Freezing one spin at a time: a lower bound for a C₁₄H₁₄ dication with one hexagon in the Hubbard model

The neutral parent is C₁₄H₁₄, with the SMILES [CH2]C([CH2])=CC=CC=Cc1ccccc1. Its 14 carbons, numbered in that order, have one π orbital each, and the 14 bonds are 1–2–3, 4–5–…–14, 2–4 and 9–14. The Hamiltonian is H = −t Σ hᵢⱼ + U Σ nᵢ↑nᵢ↓, where hᵢⱼ = Σσ (c†ᵢσ cⱼσ + h.c.) hops along a bond. Here t = 1 and U = 4, so energies are in units of t.

We bound E₀, the lowest energy of this finite lattice model with 12 π electrons, from below using only 14×14 matrices.

Bounds are rounded outwards (lower ones down, upper ones up), unless marked “about”. Gaps and percentages come from the printed numbers.

The Hückel levels are ±2.159, ±1.938, ±1.605, ±1.226, ±1, ±0.708 and 0 (twice), so 12 free electrons close a shell below a gap of 0.708. Minimizing the one-body part and the interaction separately gives about −17.27. From above, the best determinant found, with Sᶻ = 1, gives −8.163 and a matrix-product state of bond dimension 200 gives E₀ ≤ −10.042, a correlation energy of 1.879.

Every multiplet has a state with six electrons of each spin. Write H = H↑ + H↓, where H↑ has the up spins' one-body terms and half of the interaction. The down electrons don't move in H↑ (a Falicov–Kimball model), so its minimum is found by freezing them on six atoms, raising those by 2, and filling the lowest six levels. H↓ has the same minimum. There are 3,003 patterns, in 1,355 symmetry classes, and all were bounded in interval arithmetic in 0.1 s. These are the lowest eight and the highest two. A bond is cut if just one of its ends holds a frozen electron.

frozen on | equivalent patterns | bonds cut | moving electrons there | energy ≥
{1, 3, 4, 6, 8, 10} | 2 | 10 | 0.84 | −5.9093
{1, 3, 4, 6, 8, 12} | 1 | 10 | 0.85 | −5.8969
{1, 3, 4, 8, 10, 14} | 1 | 10 | 0.82 | −5.8863
{1, 3, 4, 6, 8, 11} | 2 | 10 | 0.85 | −5.8727
{1, 3, 4, 8, 10, 12} | 2 | 10 | 0.83 | −5.8681
{1, 3, 4, 6, 10, 14} | 1 | 10 | 0.84 | −5.8547
{1, 3, 6, 8, 10, 14} | 1 | 10 | 0.83 | −5.8497
{1, 3, 4, 6, 10, 12} | 2 | 10 | 0.85 | −5.8462
{7, 8, 9, 10, 11, 14} | 2 | 3 | 1.03 | −4.5958
{2, 8, 9, 10, 11, 14} | 2 | 6 | 1.00 | −4.5530

With {1, 3, 4, 6, 8, 10} frozen, the filled levels are −1.890, −1.221, −1.121, −0.829, −0.577 and −0.271, and the next is 0.880. Before rounding, the filled levels add up to the table's first energy, so E₀ ≥ 2×(−5.9093) = −11.8186. That closes 75% of the distance from −17.27 to the upper bound and leaves 95% of the correlation energy.

Nothing yet makes the frozen and the moving electrons share one density, as the two spins do at Sᶻ = 0 in any multiplet. Adding Σ wᵢ(nᵢ↑ − nᵢ↓) to H↑ and subtracting it from H↓ leaves H unchanged, and keeps the halves mirror images. A moving electron now pays wᵢ and a frozen one −wᵢ. The table gives mean densities per spin and atom for the pattern above, each rounded on its own, and tuned values of w, with w₁ = 0.

equivalent atoms | frozen | moving | trial state | w
1, 3 | 1 | 0.09 | 0.35 | 0
2 | 0 | 0.76 | 0.38 | 0.24
4 | 1 | 0.16 | 0.45 | 0.12
5 | 0 | 0.81 | 0.44 | 0.15
6 | 1 | 0.17 | 0.43 | 0.13
7 | 0 | 0.80 | 0.44 | 0.16
8 | 1 | 0.16 | 0.40 | 0.11
9 | 0 | 0.63 | 0.44 | 0.23
10, 14 | 1/2 | 0.33 | 0.46 | 0.15
11, 13 | 0 | 0.59 | 0.47 | 0.18
12 | 0 | 0.48 | 0.45 | 0.17

lowest patterns now | bonds cut | filled levels' sum ≥ | Σw over the pattern | energy ≥
{1, 3, 4, 5, 7, 9} | 9 | −4.7853 | 0.66 | −5.4453
{1, 3, 4, 6, 7, 9} | 9 | −4.8024 | 0.64 | −5.4424
{1, 7, 9, 10, 12, 13} | 8 | −4.5516 | 0.89 | −5.4416
{2, 8, 10, 11, 13, 14} | 9 | −4.4297 | 1.01 | −5.4397
{4, 6, 10, 11, 13, 14} | 8 | −4.5288 | 0.91 | −5.4388
{2, 6, 10, 11, 13, 14} | 9 | −4.4078 | 1.03 | −5.4378

So E₀ ≥ 2×(−5.4453) = −10.8906, and the gap shrinks by 52%, to 45% of the correlation energy. For other U and electron numbers N the same steps give:

U | N | a lowest pattern at w = 0 | bonds cut | E₀ ≥ | with tuned w | E₀ ≤ (determinant)
−4 | 12 | {2, 5, 7, 9, 11, 13} | 14 | −33.347 | −32.787 | −30.526
0.5 | 12 | {1, 3, 4, 6, 8, 10} | 10 | −16.298 | −16.022 | −15.928
2 | 12 | {1, 3, 4, 6, 8, 10} | 10 | −13.941 | −13.069 | −11.947
8 | 12 | {1, 3, 4, 8, 10, 14} | 10 | −9.542 | −8.836 | −5.500
16 | 12 | {1, 3, 4, 11, 12, 13} | 6 | −8.008 | −7.624 | −4.408
4 | 10 | {1, 3, 4, 5, 8} | 6 | −13.014 | −11.874 | −9.304
4 | 14 | {1, 3, 5, 7, 9, 11, 13} | 13 | −9.080 | −9.080 | −6.526